Two electrons in FH₄¹¹⁺, with neighbouring nuclei 0.8 bohr apart

Nuclei of charges 9, 1, 1, 1 and 1 are fixed with the last four 0.8 bohr from the first, in tetrahedral directions. In atomic units and in the continuum, an electron has h = −∇²/2 − Σ Zₖ/rₖ. Bound the lowest level E of H = h₁ + h₂ + 1/r₁₂.

Final and intermediate bounds are rounded outwards (lower ones down, upper ones up). Gaps come from the printed bounds.

1. The united atom. Sharing the kinetic energy and the repulsion as 9/13, 1/13, 1/13, 1/13, 1/13 makes H an average of ions of charge 13. Their bare ground state has ⟨r₁₂⟩ = 35/208, so Bazley's projection gives E ≥ −169 + min(208/35, 507/8) = −5707/35 ≥ −163.06.

2. The two lowest levels e₁ and e₂ of h. With K = (κ² − ∇²)/2, each 1/rₖ is K/κ on e^(−κrₖ) and at most K/(2κ) on its K-orthogonal complement (Coulomb Sturmians). In K's inner product their normalized overlap is S = (1 + κd)e^(−κd) at distance d. So h's nth level is at least −κ²/2 if Σ Zₖ + λₙ ≤ 2κ, where λₙ is the nth largest eigenvalue of SₖₗZₗ.
At κ = 11.1, S is at most 0.0014 (d = 0.8) and 0.0001 (d = 0.8√(8/3)), and λ₁ is at most the largest row sum with the weights 1, 0.01, 0.01, 0.01, 0.01:
nucleus 1: 9 + 0.04·0.0014 ≤ 9.001
nuclei 2, 3, 4 and 5: 1 + (9·0.0014 + 0.03·0.0001)/0.01 ≤ 2.261
As 13 + 9.001 ≤ 2·11.1, e₁ ≥ −11.1²/2 ≥ −61.61.
At κ = 7.01, S, rounded up by less than 0.001, is 0.025 and 0.002, and by interlacing λ₂ is at most the largest absolute row sum after removing nucleus 1:
nuclei 2, 3, 4 and 5: 1 + 3·0.002 = 1.006
As 13 + 1.006 ≤ 2·7.01, e₂ ≥ −24.58. Without repulsion, E ≥ −2·61.61 = −123.22.

3. Projecting on the unknown orbital. With Δ = e₂ − e₁, the dipole sum rule limits each coordinate's variance in h's ground state to 1/(2Δ), so ⟨r₁₂⟩ ≤ √(3/Δ) for two electrons in it. Bazley's bound 2e₁ + min(√(Δ/3), Δ) rises with both levels, so their lower bounds may stand in.
E ≥ −2·61.61 + min(√(37.03/3), 37.03) ≥ −119.71.

4. A trial state. Put both electrons in e^(−s) at nucleus 1, with s = 8.7r. Its kinetic energy is (1/2)·8.7², its self-repulsion is (5/8)·8.7, and its potential is 8.7·v(s), with v = 1/s − (1/s + 1)e^(−2s).
Charge 9 at the centre: v = 1.
Charge 4 at distance 0.8: s = 6.96 and v ≥ 0.14367.
So E ≤ 8.7² − 17.4·(9 + 4·0.14367) + (5/8)·8.7 ≤ −85.47.

Result: −119.71 ≤ E ≤ −85.47. Relative to the trial state's total binding, 85.47, the gaps are 90.8% (united atom), 44.2% (no repulsion) and 40.1% (sum rule). A Gaussian basis gives e₁ ≈ −45.50 and e₂ ≈ −15.05 (uncertified), with which step 3 would give −87.81.

Second case. Nuclei of charges 9, 1, 1, 1 and 1 are fixed with the last four 1.1 bohr from the first, in tetrahedral directions.

1. The united atom. As in the last case.

2. The two lowest levels e₁ and e₂ of h.
At κ = 11.1, S is at most 0.0001 (d = 1.1) and 0.0001 (d = 1.1√(8/3)), and λ₁ is at most the largest row sum with the weights 1, 0.01, 0.01, 0.01, 0.01:
nucleus 1: 9 + 0.04·0.0001 ≤ 9.001
nuclei 2, 3, 4 and 5: 1 + (9·0.0001 + 0.03·0.0001)/0.01 ≤ 1.091
As 13 + 9.001 ≤ 2·11.1, e₁ ≥ −11.1²/2 ≥ −61.61.
At κ = 7.01, S, rounded up by less than 0.001, is 0.004 and 0.001, and by interlacing λ₂ is at most the largest absolute row sum after removing nucleus 1:
nuclei 2, 3, 4 and 5: 1 + 3·0.001 = 1.003
As 13 + 1.003 ≤ 2·7.01, e₂ ≥ −24.58. Without repulsion, E ≥ −2·61.61 = −123.22.

3. Projecting on the unknown orbital. As in the last case.

4. A trial state. Put both electrons in e^(−s) at nucleus 1, with s = 8.7r. Its kinetic energy is (1/2)·8.7², its self-repulsion is (5/8)·8.7, and its potential is 8.7·v(s), with v = 1/s − (1/s + 1)e^(−2s).
Charge 9 at the centre: v = 1.
Charge 4 at distance 1.1: s = 9.57 and v ≥ 0.10449.
So E ≤ 8.7² − 17.4·(9 + 4·0.10449) + (5/8)·8.7 ≤ −82.74.

Result: −119.71 ≤ E ≤ −82.74. Relative to the trial state's total binding, 82.74, the gaps are 97.1% (united atom), 48.9% (no repulsion) and 44.7% (sum rule). A Gaussian basis gives e₁ ≈ −44.14 and e₂ ≈ −13.76 (uncertified), with which step 3 would give −85.10.

Third case. Nuclei of charges 9, 1, 1, 1 and 1 are fixed with the last four 1.4 bohr from the first, in tetrahedral directions.

1. The united atom. As in the last case.

2. The two lowest levels e₁ and e₂ of h.
At κ = 11.1, S is at most 0.0001 (d = 1.4) and 0.0001 (d = 1.4√(8/3)), and λ₁ is at most the largest row sum with the weights 1, 0.01, 0.01, 0.01, 0.01:
nucleus 1: 9 + 0.04·0.0001 ≤ 9.001
nuclei 2, 3, 4 and 5: 1 + (9·0.0001 + 0.03·0.0001)/0.01 ≤ 1.091
As 13 + 9.001 ≤ 2·11.1, e₁ ≥ −11.1²/2 ≥ −61.61.
At κ = 7.01, S, rounded up by less than 0.001, is 0.001 and 0.001, and by interlacing λ₂ is at most the largest absolute row sum after removing nucleus 1:
nuclei 2, 3, 4 and 5: 1 + 3·0.001 = 1.003
As 13 + 1.003 ≤ 2·7.01, e₂ ≥ −24.58. Without repulsion, E ≥ −2·61.61 = −123.22.

3. Projecting on the unknown orbital. As in the last case.

4. A trial state. Put both electrons in e^(−s) at nucleus 1, with s = 8.7r. Its kinetic energy is (1/2)·8.7², its self-repulsion is (5/8)·8.7, and its potential is 8.7·v(s), with v = 1/s − (1/s + 1)e^(−2s).
Charge 9 at the centre: v = 1.
Charge 4 at distance 1.4: s = 12.18 and v ≥ 0.082101.
So E ≤ 8.7² − 17.4·(9 + 4·0.082101) + (5/8)·8.7 ≤ −81.18.

Result: −119.71 ≤ E ≤ −81.18. Relative to the trial state's total binding, 81.18, the gaps are 101% (united atom), 51.8% (no repulsion) and 47.5% (sum rule). A Gaussian basis gives e₁ ≈ −43.36 and e₂ ≈ −12.98 (uncertified), with which step 3 would give −83.54.